16 spin-polarized electrons in a three-dimensional parabolic dot

N = 16 spin-polarized electrons have H = Σ½(pᵢ² + rᵢ²) + ΣV(rᵢⱼ) on ℝ³, in oscillator units, with V = 0.5/r for each of 120 pair distances r. This is Hooke's atom with ω = 4 in atomic units. E is the ground-state energy.

Bounds are rounded outwards (lower ones down, upper ones up); a tiny safety margin can shift even round values. Gaps come from the printed numbers.

Filling shells gives 1 × 1.5 + 3 × 2.5 + 6 × 3.5 + 6 × 4.5 = 57 for V = 0, of which 55.5 is internal. Keeping fractions x of the internal kinetic energy and y of the trap leaves 55.5√(xy).

Tangent: convexity in r² gives 1/r ≥ 3/(2 × 3) − r²/(2 × 3³). Over 120 pairs that uses 16 × 0.5/3³ = 0.29630 of the trap, so E ≥ 1.5 + 55.5√0.70370 + 90/3, at least 78.05.

Pairs: give them 0.05 of the kinetic energy and 0.35 of the trap, as 0.1p²/16 + 0.35r²/32 + 0.5/r each. Its levels are certified to be at least 0.2803 in odd states. So E ≥ 1.5 + 55.5√(0.95 × 0.65) + 120 × 0.2803 ≥ 78.74. Giving them everything, as Hall and Post do, yields 67.43.

Onsager: centre a countercharge 16 on the centre of mass, ρ = 0, filling a ball of radius 2.9. Its potential is at least 24(1 − ρ²/25.23)/2.9, and its self-energy is 153.6/2.9. Spreading each electron in a ball of radius 2.9/∛16 costs at most 0.9∛16/2.9. As field energy is positive, ΣV + 0.32802 × ½Σρᵢ² ≥ 0.5 × (79.448 − 12.512) up to rounding, so E ≥ 1.5 + 55.5√0.67198 + 33.468, at least 80.46.

From above, average the C(10, 6) determinants of least quanta at internal frequency Ω. By relative quanta q, with 1/r in units of √(Ω/2π):
q | pairs | ⟨1/r⟩ | product
1 | 241/4 | 4/3 | 80.333
3 | 95/2 | 1 | 47.500
5 | 49/4 | 5/6 | 10.208
The sum is 138.041, so the energy is 1.5 + 27.75(Ω + 1/Ω) + 27.535√Ω, and Ω = 0.8 gives E ≤ 83.02.

Relative to the shift 83.02 − 57, the gaps are 19% for the tangent, 16% for pairs and 9.8% for Onsager, so 80.46 ≤ E ≤ 83.02.

For other N:
N | free | tangent point | tangent bound | radius | Onsager | Ω | upper
8 | 23 | 2.65 | 28.47 | 2.6 | 28.70 | 0.86 | 29.66
15 | 52.5 | 2.95 | 71.10 | 2.85 | 73.11 | 0.81 | 75.47
17 | 61.5 | 3 | 85.16 | 2.9 | 87.99 | 0.8 | 90.76
32 | 141 | 3.4 | 218.32 | 3.3 | 231.18 | 0.73 | 237.52